Contact forces on a line: energy bounds for AABBC with masses 1 : 2 : 3

Particles on a continuous line, at zero total momentum, have H = Σpᵢ²/2mᵢ − Σgᵢⱼ δ(xᵢ − xⱼ), with ħ = 1, masses m_A = 1, m_B = 2 and m_C = 3, and couplings g_AA = 1, g_AB = 2, g_AC = 3, g_BB = 3 and g_BC = 1. Like particles are bosons. Bound the bottom E of the spectrum of AABBC, and test its stability.

Bounds given as decimals are rounded outwards (lower ones down, upper ones up), and decimal values of ε down. Percentages come from the printed numbers.

Pairs. If the kinetic energy is shared out as Σaᵢⱼpᵢⱼ², with pᵢⱼ conjugate to xᵢ − xⱼ, each attractive pair contributes at least −g²/4a. With μ the reduced mass, the naive a = 1/(8μ) drops the pairs' overall motion, and Hall and Post's a = (mᵢ + mⱼ)/(2μΣm) does not. Their optimized version also mixes spectators' momenta into each pᵢⱼ (particles are numbered alphabetically). Percentages are gaps to the best upper bound, relative to its size.
The attractive pairs AA, AB, AC, BB and BC get a = (1/4, 3/16, 1/6, 1/8, 5/48) and E ≥ −1 + 4 × (−16/3) + 2 × (−27/2) − 18 + 2 × (−12/5) = −1082/15 (123%), or a = (2/9, 1/4, 8/27, 2/9, 25/108) and E ≥ −9/8 + 4 × (−4) + 2 × (−243/32) − 81/8 + 2 × (−27/25) ≥ −44.60 (38%). With p₁₂ = (p₁ − p₂)/2, p₁₃ = (p₁ − p₃)/2 − (11/78)p₂ − (1/6)p₄ − (1/13)p₅, p₁₅ = (p₁ − p₅)/2 − (4/17)p₂ − (11/68)(p₃ + p₄), p₃₄ = (p₃ − p₄)/2 and p₃₅ = (p₃ − p₅)/2 − (5/56)(p₁ + p₂) + (1/28)p₄, the shares can be a = (0.1462, 0.2655, 0.3859, 0.3331, 0.1132), rounded down, and E ≥ −39.61 (22%).

Orderings. Cut space into the orderings of the particles, and split each contact's g into shares y and y′ for the two orderings that meet there. In one ordering, give the particles numbers u that step up by y from left to right. Completing the squares |∂ᵢΨ + 2mᵢuᵢΨ|², with Σmu shifted to 0, absorbs those shares and leaves the energy ε = −2[Σmu² − (Σmu)²/Σm], so E ≥ min ε. One choice is y = g/2. Another is Barta's, 2mᵢuᵢ = −∂ᵢ ln ψ for ψ = exp(−Σκᵢⱼ|xᵢ − xⱼ|) with κ = μg, and then ε is ψ's local energy. Mirror images are counted together.
Here κ = 1/2 (AA), 4/3 (AB), 9/4 (AC), 3 (BB) and 6/5 (BC).
ordering | ε for y = g/2 | 2mu from ψ | its ε
AABBC | −271/9 | −65/12, −53/12, −23/15, 67/15, 69/10 | −37.94
AABCB | −106/9 | −65/12, −53/12, −23/15, 9/2, 103/15 | −40.18
AACBB | −29 | −65/12, −53/12, 21/10, 13/15, 103/15 | −37.14
ABABC | −253/9 | −65/12, −21/5, −7/4, 67/15, 69/10 | −33.54
ABACB | −37 | −65/12, −21/5, −7/4, 9/2, 103/15 | −35.78
ABBAC | −59 | −65/12, −21/5, 9/5, 11/12, 69/10 | −28.25
ABBCA | −271/9 | −65/12, −21/5, 9/5, 12/5, 65/12 | −35.53
ABCAB | −283/9 | −65/12, −21/5, 0, 11/4, 103/15 | −34.65
ABCBA | −11 | −65/12, −21/5, 0, 21/5, 65/12 | −38.17
ACABB | −544/9 | −65/12, −12/5, 1/12, 13/15, 103/15 | −27.61
ACBAB | −27 | −65/12, −12/5, −9/5, 11/4, 103/15 | −32.01
BAABC | −25 | −103/15, −11/4, −7/4, 67/15, 69/10 | −30.03
BAACB | −301/9 | −103/15, −11/4, −7/4, 9/2, 103/15 | −32.27
BABAC | −493/9 | −103/15, −11/4, 9/5, 11/12, 69/10 | −24.74
BACAB | −59 | −103/15, −11/4, 0, 11/4, 103/15 | −31.14
BBAAC | −481/9 | −103/15, −13/15, −1/12, 11/12, 69/10 | −20.34
Halving is limited by ACABB, where u = (0, 3/2, 3, 4, 11/2) and E ≥ −2[433/4 − (53/2)²/9] = −544/9 (86%). Barta's choice is limited by AABCB, and gives E ≥ −40.18 (24%).

Best shares. Maximizing min ε, with y + y′ ≥ g at each contact, is a convex problem, whose solution is rounded here. The last column compares its multipliers with the orderings' probabilities in the best one-term trial state, each rounded so that they add up to 1.
ordering | y | ε | probability
AABBC | 0.5, 1.493, 1.5, 0.097 | −32.59 | 0.063 / 0.058
AABCB | 0.5, 1.669, 0.955, 0.903 | −32.59 | 0.068 / 0.063
AACBB | 0.5, 2.168, 0.045, 1.5 | −32.59 | 0.088 / 0.082
ABABC | 1.317, 0.507, 1.732, 0.177 | −32.58 | 0.056 / 0.056
ABACB | 1.453, 0.331, 1.531, 0.823 | −32.60 | 0.064 / 0.061
ABBAC | 1.322, 1.5, 0.268, 0.916 | −32.60 | 0.068 / 0.071
ABBCA | 1.434, 1.5, 0.063, 2.084 | −32.59 | 0.113 / 0.106
ABCAB | 1.582, 0.834, 1.469, 0.409 | −32.60 | 0.073 / 0.069
ABCBA | 1.591, 0.937, 0.937, 1.591 | −32.59 | 0.050 / 0.047
ACABB | 1.905, 0.832, 0.319, 1.5 | −32.58 | 0.082 / 0.088
ACBAB | 1.994, 0.166, 1.681, 0.566 | −32.60 | 0.077 / 0.077
BAABC | 0.683, 0.5, 1.744, 0.26 | −32.59 | 0.037 / 0.041
BAACB | 0.547, 0.5, 1.643, 0.74 | −32.60 | 0.044 / 0.044
BABAC | 0.678, 1.508, 0.256, 1.006 | −32.60 | 0.045 / 0.052
BACAB | 0.418, 1.357, 1.357, 0.418 | −32.58 | 0.026 / 0.025
BBAAC | 1.5, 0.492, 0.5, 1.095 | −32.59 | 0.046 / 0.060
So E ≥ −32.60, and with six decimals in y, E ≥ −32.59 (0.56%, 0.1 s).

Upper bounds. The state exp(−Σ c × gap between neighbours) is continuous if each rate c depends only on the two groups that the gap separates, and an ordering then has weight Π1/c, as does its mirror image.
Barta's ψ has c = 65/12 (A|ABBC), 103/15 (B|AABC), 69/10 (C|AABB), 59/6 (AA|BBC), 577/60 (AB|ABC), 469/60 (AC|ABB), 116/15 (BB|AAC) and 341/30 (BC|AAB), and the weighted mean of its unrounded ε gives E ≤ −32.03. Rates (5.2, 7.1, 7.7, 9.3, 9.7, 8.6, 8.5, 11) give −32.31, and a sum of six such terms gives −32.41 (12 s).

Result. The same method bounds the fragments, whose energies are the break-up thresholds. For the whole cluster, −32.59 ≤ E ≤ −32.41. The thresholds obey E(ABBC) ≥ −18.15, E(AABC) ≥ −15.54, E(AABB) ≥ −15.26 and E(AAC) + E(BB) ≥ −12.70, and the rest are no lower than the last, so AABBC is stable by at least 14.